Ground-state bootstrap of two coupled Kerr oscillators with one- and two-photon driving

Bosonic modes a and b have, with no cut-off on the number of quanta,
  H = a†²a² − 4a†a − 0.25(a†² + a²) + 2b†²b² − 4b†b + 3(b† + b) − 0.25(a†b + b†a).
Bound its lowest eigenvalue E₀ on both sides.

Bounds, including derived ones, are rounded outwards (lower ones down, upper ones up). Widths and growth factors come from the printed numbers.

Means are taken in a ground state, averaged over complex conjugation, so they are real. The equations of motion are
  [a, H] = 2a†a² − 0.5a† − 4a − 0.25b
  [b, H] = 4b†b² − 0.25a − 4b + 3
Stationarity, ⟨[O, H]⟩ = 0, gives
  O = a: 2⟨a†a²⟩ − 4.5⟨a⟩ − 0.25⟨b⟩ = 0
  O = b: 4⟨b†b²⟩ − 0.25⟨a⟩ − 4⟨b⟩ + 3 = 0
  O = a²: 4⟨a†a³⟩ − 6⟨a²⟩ − ⟨a†a⟩ − 0.5⟨ab⟩ − 0.5 = 0
  O = a†b: −2⟨a†b†a²⟩ + 4⟨b†²ab⟩ − 0.25⟨a†a⟩ + 0.5⟨ab⟩ + 0.25⟨b†b⟩ + 3⟨a⟩ = 0
  O = ab: 2⟨a†a²b⟩ + 4⟨b†ab²⟩ − 0.25⟨a²⟩ − 8⟨ab⟩ − 0.5⟨b†a⟩ − 0.25⟨b²⟩ + 3⟨a⟩ = 0
No operator lowers the ground energy, so ⟨O†[H, O]⟩ ≥ 0:
  O = a: −2⟨a†²a²⟩ + 0.5⟨a²⟩ + 4⟨a†a⟩ + 0.25⟨b†a⟩ ≥ 0
  O = a†: 2⟨a†²a²⟩ − 0.5⟨a²⟩ − 0.25⟨b†a⟩ − 4 ≥ 0
  O = b: −4⟨b†²b²⟩ + 0.25⟨b†a⟩ + 4⟨b†b⟩ − 3⟨b⟩ ≥ 0
  O = b†: 4⟨b†²b²⟩ − 0.25⟨b†a⟩ + 4⟨b†b⟩ + 3⟨b⟩ − 4 ≥ 0
  O = a†a: ⟨a²⟩ + 0.25⟨b†a⟩ ≥ 0
  O = a†b: 2⟨a†²b†a²b⟩ − 4⟨a†b†²ab²⟩ + 0.25⟨a†b†a²⟩ − 0.5⟨b†a²b⟩ + 4⟨a†b†ab⟩ − 0.25⟨b†²ab⟩ − 4⟨b†²b²⟩ − 3⟨a†ab⟩ + 0.25⟨b†a⟩ − 3⟨b⟩ ≥ 0

For a short certificate, H equals −18.6 + v†Gv, where the positive pivots of G's Gaussian elimination show that it is a sum of squares:
  v = (b†b, a†a, b, a, b†, a†, 1), G = [2, 0, −0.867, −0.038, 0.867, 0.038, −3.86; 0, 1, −0.001, −0.31, 0.001, 0.31, −2.77; −0.867, −0.001, 1.156, −0.377, 0, 0.209, 3.11; −0.038, −0.31, −0.377, 0.343, −0.209, −0.25, 0.204; 0.867, 0.001, 0, −0.209, 0.564, 0.127, −0.977; 0.038, 0.31, 0.209, −0.25, 0.127, 0.197, −0.514; −3.86, −2.77, 3.11, 0.204, −0.977, −0.514, 17.839], pivots ≈ 2.0, 1.0, 0.78, 0.047, 0.0070, 0.0023, 0.071
So E₀ ≥ −18.6.

By themselves, squares O†O with O above degree 2 add nothing, since their leading terms can't cancel. They count in the rows that impose both ⟨O†O⟩ ≥ 0 and ⟨O†[H, O]⟩ ≥ 0. The table has the least and greatest ⟨H⟩ that the constraints allow, for all O up to a degree, from exactly checked semidefinite duals. The width between them is relative to 2.85, the best upper bound's gain over the best coherent state, whose energy is about −14.899.

constraints | free moments | lower | upper | width | seconds
squares only | 37 | −17.816 | none | — | 0.06
both, degree 2 | 51 | −17.794 | −11.09 | 2.4 | 0.2
both, degree 3 | 120 | −17.7511 | −16.39 | 0.48 | 2
both, degree 4 | 228 | −17.744118 | −17.58 | 0.058 | 26

A trial state with 30 oscillator states a mode gives E₀ ≤ −17.744102. With constraints left out at degree 3, each bound's distance from the opposite end of the best interval, [−17.744118, −17.744102], grows by the factor in brackets:

restriction | lower | upper
O above degree 2 only annihilates | −17.765 (×3.0) | −12.80 (×3.7)
O above degree 2 has at most one creation operator | −17.763 (×2.7) | −12.94 (×3.5)
no O above degree 2 mixes modes | −17.7521 (×1.1) | −16.24 (×1.1)
⟨O†[H, O]⟩ ≥ 0 only to degree 2, stationarity kept | −17.755 (×1.6) | −13.05 (×3.5)
⟨O†O⟩ only to degree 2 | −17.770 (×3.7) | −16.15 (×1.2)

With ⟨H⟩ at most the trial state's energy, the constraints bound other means, beside uncertified values.

mean of | certified at degree 3 | an optimum with squares only
a†a | [2.674, 2.722] | 2.71
b†b | [1.9659, 1.9687] | 1.96
a†²a² | [5.13, 5.35] | 5.18
a† + a | [−2.95, −2.80] | −2.53
a†² + a² | [3.11, 3.25] | 3.46
a†b + b†a | [3.72, 3.92] | 3.38
a†b† + ab | [3.53, 3.73] | 3.21
a†b†ab | [5.215, 5.308] | 5.28

The best coherent state, rounded to a = −1.5 and b = −1.3, gives E₀ ≤ −14.885. On the Fock states |2, 1⟩, |2, 2⟩, |3, 1⟩, |3, 2⟩, |3, 3⟩,
  H = [−10, 3√2, 0, 0, 0; 3√2, −10, −0.25√6, 0, 0; 0, −0.25√6, −10, 3√2, 0; 0, 0, 3√2, −10, 3√3; 0, 0, 0, 3√3, −6],
and the vector (0.12, −0.16, −0.74, 1, −0.53) gives E₀ ≤ −15.8. The ratio ⟨a†²a²⟩/⟨a†a⟩² is in [0.692, 0.749], so the number distribution is narrower than Poisson's.